Certifying the spin gap of an acyclic C₁₀H₁₂ non-Kekulé diradical in the Hubbard model

The molecule is C₁₀H₁₂, with the SMILES [CH2]C=CC(=CC=C)C([CH2])=C. Its 10 carbons, numbered in that order, have one π orbital each, and the nine bonds are 1–2–…–7, 8–9, 4–8 and 8–10. The Hamiltonian is H = −t Σ hᵢⱼ + U Σ nᵢ↑nᵢ↓, where hᵢⱼ = Σσ (c†ᵢσ cⱼσ + h.c.) hops along a bond. Here t = 1 and U = 2, so energies are in units of t.

For 10 π electrons in this finite lattice model, E(S) is the lowest energy with total spin S. Which spin lies lowest, and by how much?

Bounds are rounded outwards (lower ones down, upper ones up). Gaps and percentages come from the rounded numbers.

The Hückel levels are ±2.136, ±1.414 (twice), ±0.662 and 0 (twice), so 10 free electrons leave an open shell, with two in the two orbitals at 0. That level is spanned by |1⟩ − |3⟩ + |5⟩ − |7⟩ and |9⟩ − |10⟩, which share no atom. Atoms 1, 3, 5, 7 and 8 form one sublattice, against five in the other, so Lieb's theorem gives S = 0, but not the size of the gap. The table has the first four of the six possible spins.

S | multiplets | free electrons | E(S) ≤ (Lanczos vector)
0 | 19,404 | −11.25 | −7.4595
1 | 29,700 | −11.25 | −7.4270
2 | 12,375 | −9.93 | −6.5811
3 | 1,925 | −7.10 | −4.7356

The trial states suggest Δ = E(1) − E(0) ≈ 0.0325, but a positive lower bound on Δ needs a lower bound on E(1) above −7.4595. We minimize ⟨H⟩ over moments for which ⟨A†B⟩ is a positive semidefinite matrix, and verify the dual solution in interval arithmetic. The sector enters as ⟨A†Z⟩ = 0 for Z = Σnᵢ − 10 and the total Sᶻ − S and S⁺, which annihilate a multiplet's top state. Moments are averaged over particle–hole conjugation and the four permutations of the atoms that preserve H. Rung 0 draws A and B from 1, cᵢσ, nᵢ, nᵢ↑nᵢ↓, cᵢ↑cᵢ↓ and the spins Sᵢ, and each later rung adds a family, all together with adjoints, spin-rotated images and i ↔ j.

rung | added | moments | seconds | E(0) ≥ | E(1) ≥ | Δ ≥ | Δ ≤
0 | – | 105 and 184 | 0.4 | −11.2528 | −11.2528 | −3.7933 | 3.8258
1 | nᵢ↓cᵢ↑ on the 10 atoms | 134 and 246 | 0.4 | −8.0466 | −7.7909 | −0.3314 | 0.6196
2 | Sᶻᵢcⱼ↑ + S⁻ᵢcⱼ↓ on the 9 bonds | 220 and 436 | 0.9 | −7.6920 | −7.5756 | −0.1161 | 0.2650
3 | Sᶻᵢcₖ↑ + S⁻ᵢcₖ↓ on the 10 pairs i, k two bonds apart | 368 and 758 | 2.2 | −7.5655 | −7.5113 | −0.0518 | 0.1385
4 | c†c and cc on all 45 pairs (the D, Q and G conditions) | 813 and 1953 | 21 | −7.5191 | −7.4773 | −0.0178 | 0.0921
5 | nᵢcⱼ↑ on the 9 bonds | 951 and 2253 | 25 | −7.5157 | −7.4745 | −0.0150 | 0.0887
6 | c†ⱼ↓cᵢ↑cᵢ↓ on the 9 bonds | 1129 and 2633 | 34 | −7.5029 | −7.4591 | 0.0004 | 0.0759
7 | the spin-½ parts of c†cc, one factor per atom, on the 10 connected triples | 1843 and 4157 | 97 | −7.4871 | −7.4439 | 0.0156 | 0.0601

Rung 6 is the first to prove Δ > 0, and the last bracket is 137% as wide as the expected gap. For the other spins, rung 1 without the condition on S⁺ gives E(S) ≥ −6.8650 for all S ≥ 2. So the ground state is a singlet, and these bounds put every other spin at least 0.0156 higher. The differences of each rung's two lower bounds, 0.2557, 0.1164, 0.0542, 0.0418, 0.0412, 0.0438 and 0.0432 from rung 1 on, are only estimates. At rung 4, a rotation-invariant mixture with only ⟨S²⟩ ≥ 2 has 813 moments and gives E(1) ≥ −7.5130, a loss of 0.0357. Keeping Sᶻ = 1 but dropping the condition on S⁺ gives −7.4777, a loss of 0.0004.

Some uncertified moments at rung 7, beside the symmetry-averaged trial states', are:

moment | S = 0, optimum | S = 0, trial | S = 1, optimum | S = 1, trial
⟨Sᶻ₁⟩ | 0.000 | 0.000 | 0.161 | 0.162
⟨Sᶻ₂⟩ | 0.000 | 0.000 | −0.046 | −0.050
⟨Sᶻ₃⟩ | 0.000 | 0.000 | 0.152 | 0.157
⟨Sᶻ₄⟩ | 0.000 | 0.000 | −0.034 | −0.039
⟨Sᶻ₈⟩ | 0.000 | 0.000 | −0.054 | −0.057
⟨Sᶻ₉⟩ | 0.000 | 0.000 | 0.278 | 0.279
⟨h₁₂⟩ | 1.469 | 1.486 | 1.470 | 1.485
⟨h₂₃⟩ | 1.044 | 1.036 | 1.045 | 1.036
⟨h₃₄⟩ | 1.133 | 1.134 | 1.143 | 1.148
⟨h₄₈⟩ | 0.738 | 0.736 | 0.700 | 0.685
⟨h₈₉⟩ | 1.200 | 1.202 | 1.209 | 1.216
electrons per orbital at −1.414 | 1.925 | 1.926 | 1.926 | 1.926
electrons per orbital at −0.662 | 1.840 | 1.843 | 1.845 | 1.858
electrons per orbital at 0.000 | 1.000 | 1.000 | 1.000 | 1.000
electrons per orbital at 0.662 | 0.160 | 0.157 | 0.155 | 0.142

For other values of U the first rungs give these lower bounds on Δ.

U | E(0) ≤ | E(1) ≤ | difference | rung 1 | rung 2 | rung 3 | rung 4 | rung 5
1 | −9.151 | −9.138 | 0.013 | −0.111 | −0.044 | −0.017 | 0.001 | 0.001
4 | −5.133 | −5.084 | 0.049 | −0.628 | −0.218 | −0.101 | −0.074 | −0.066
8 | −2.949 | −2.911 | 0.038 | −0.645 | −0.228 | −0.081 | −0.074 | −0.067
16 | −1.538 | −1.517 | 0.021 | −0.420 | −0.144 | −0.032 | −0.029 | −0.027